Consistent marginals for the spin-1 XXZ comb with single-ion anisotropy

Each cell n ∈ ℤ has spins aₙ and bₙ of length 1 (ħ = 1), and

H = Σₙ [aˣₙaˣₙ₊₁ + aʸₙaʸₙ₊₁ − 0.5 [aᶻₙaᶻₙ₊₁ + (aᶻₙ)² + (bᶻₙ)²] − 0.25 (aˣₙbˣₙ + aʸₙbʸₙ) + 0.125 aᶻₙbᶻₙ].

Bound the ground-state energy per cell, e, by requiring a cluster's density matrix to look translation invariant.

Gaps and percentages come from the printed, rounded numbers, unless stated otherwise.

On the consecutive sites a₁, b₁, a₂, b₂, a₃ (written a₁…a₃), sharing each term equally among its copies gives

K = (1/2) (aˣ₁aˣ₂ + aʸ₁aʸ₂ + aˣ₂aˣ₃ + aʸ₂aʸ₃) − (1/4) [aᶻ₁aᶻ₂ + aᶻ₂aᶻ₃ + (bᶻ₁)² + (bᶻ₂)²] − (1/8) (aˣ₁bˣ₁ + aʸ₁bʸ₁ + aˣ₂bˣ₂ + aʸ₂bʸ₂) + (1/16) (aᶻ₁bᶻ₁ + aᶻ₂bᶻ₂) − (1/6) [(aᶻ₁)² + (aᶻ₂)² + (aᶻ₃)²],

whose translates add up to H. The lowest sectors of K begin at −1.94650 for total Sᶻ = 0 (51 states), −1.94567 for ±1 (45) and −1.910 for ±2 (30). So e ≥ −1.94650 (bounds are verified and rounded outwards). Averaged over translations, the true state has the same reduced density matrix (marginal) on a₁b₁a₂ and a₂b₂a₃, and minimizing ⟨K⟩ under that condition raises the bound to −1.93718. To see what matters, each row below requires one more operator to have the same mean on all its copies in the cluster. Each was picked for its gain and simplicity, from up to 13 tried at that step.

operator | copies' means in the previous optimal density matrix | e ≥ | part of the full gain so far | lost if only this row is dropped (from unrounded values)
aᶻₙbᶻₙ | −0.30, −0.20 | −1.94278 | 40% | 1%
bᶻₙaᶻₙ₊₁ | −0.05, −0.15 | −1.94107 | 58% | 5%
aˣₙaˣₙ₊₁ + aʸₙaʸₙ₊₁ | −1.058, −1.120 | −1.93962 | 74% | 10%
(aᶻₙ)² | 0.540, 0.526, 0.539 | −1.93940 | 76% | 2%
aˣₙbˣₙ + aʸₙbʸₙ | 0.806, 0.777 | −1.93935 | 77% | 11%
bˣₙaˣₙ₊₁ + bʸₙaʸₙ₊₁ | −0.742, −0.762 | −1.93882 | 82% | 9%
(aₙ·bₙ)² | 1.265, 1.244 | −1.93834 | 88% | 5%

The multipliers of these conditions add terms that cancel between translates. Rounded, they give the certificate

K′ = 0.55 (aˣ₁aˣ₂ + aʸ₁aʸ₂) + 0.45 (aˣ₂aˣ₃ + aʸ₂aʸ₃) − 0.25 aᶻ₁aᶻ₂ − 0.25 aᶻ₂aᶻ₃ − 0.03 (aˣ₁bˣ₁ + aʸ₁bʸ₁) − 0.22 (aˣ₂bˣ₂ + aʸ₂bʸ₂) + 0.08 aᶻ₁bᶻ₁ + 0.045 aᶻ₂bᶻ₂ − 0.16 (aᶻ₁)² − 0.19 (aᶻ₂)² − 0.15 (aᶻ₃)² − 0.25 (bᶻ₁)² − 0.25 (bᶻ₂)² + 0.02 bᶻ₁aᶻ₂ − 0.02 bᶻ₂aᶻ₃ + 0.08 (bˣ₁aˣ₂ + bʸ₁aʸ₂) − 0.08 (bˣ₂aˣ₃ + bʸ₂aʸ₃) + 0.04 (a₁·b₁)² − 0.04 (a₂·b₂)².

The lowest sectors of K′ begin at −1.93852 for total Sᶻ = 0, −1.93825 for ±1 and −1.917 for ±2. So e ≥ −1.93852. The last row's −1.93834 uses the multipliers before rounding, and the full −1.93718 uses all the conditions, in separate certificates.

Matrix-product states of bond dimension χ give e ≤ −1.901 (χ = 2) and −1.904 (χ = 4 to 32). The best product state found has −1.8679, so the correlation energy is about 0.0361. The table's three lower bounds impose no condition, equal means for the terms of H, and equal marginals. The gap from the third to −1.904 is given relative to the correlation energy.

best cluster tried of each length | states | no condition | terms of H | marginals | gap | time
a₁b₁a₂ | 27 | −1.995 | −1.995 | −1.995 | 252% | 0.4 s
a₁…b₂ | 81 | −1.993 | −1.993 | −1.993 | 247% | 0.09 s
a₁…a₃ | 243 | −1.94650 | −1.941 | −1.93718 | 92% | 0.3 s
a₁…b₃ | 729 | −1.938 | −1.934 | −1.931 | 75% | 1 s

Hence −1.931 ≤ e ≤ −1.904. The lower bound comes from the marginals on a₁…b₃, by a separate certificate that is not printed. On a₁…b₃, operators outside H close 10% of the gap left at −1.934.

uncertified mean (a selection) | optimum on 5 spins | on 6 | trial state
aˣₙaˣₙ₊₁ + aʸₙaʸₙ₊₁ | −1.085 | −1.078 | −1.039
aᶻₙaᶻₙ₊₁ | −0.117 | −0.117 | −0.080
aˣₙbˣₙ + aʸₙbʸₙ | 0.792 | 0.803 | 0.776
aᶻₙbᶻₙ | −0.211 | −0.186 | −0.155
(aᶻₙ)² | 0.532 | 0.538 | 0.542
(bᶻₙ)² | 0.840 | 0.835 | 0.843
bᶻₙaᶻₙ₊₁ | −0.122 | −0.060 | −0.050
bˣₙaˣₙ₊₁ + bʸₙaʸₙ₊₁ | −0.756 | −0.758 | −0.728

The optimum has entropy 1.52 bits on a₁…a₃ but 2.26 on a₁b₁a₂, a drop that no translation-invariant state can have. On a₁…b₃ the drop is 2.1 bits.

With coefficient g on O = (aᶻₙ)² + (bᶻₙ)², equal marginals within a₁…b₃ and freshly optimized trial states with χ ≤ 16 give:

g | e ≥ | e ≤ | product state | gap | ⟨O⟩ at the optimum | in the trial state
−0.25 | −1.609 | −1.577 | −1.533 | 73% | 1.191 | 1.218
−0.5 | −1.931 | −1.904 | −1.8679 | 75% | 1.373 | 1.385
−0.75 | −2.290 | −2.264 | −2.234 | 87% | 1.490 | 1.489
−1 | −2.677 | −2.651 | −2.625 | 100% | 1.655 | 1.965
−1.5 | −3.64326 | −3.64246 | −3.62500 | 4.6% | 1.986 | 1.989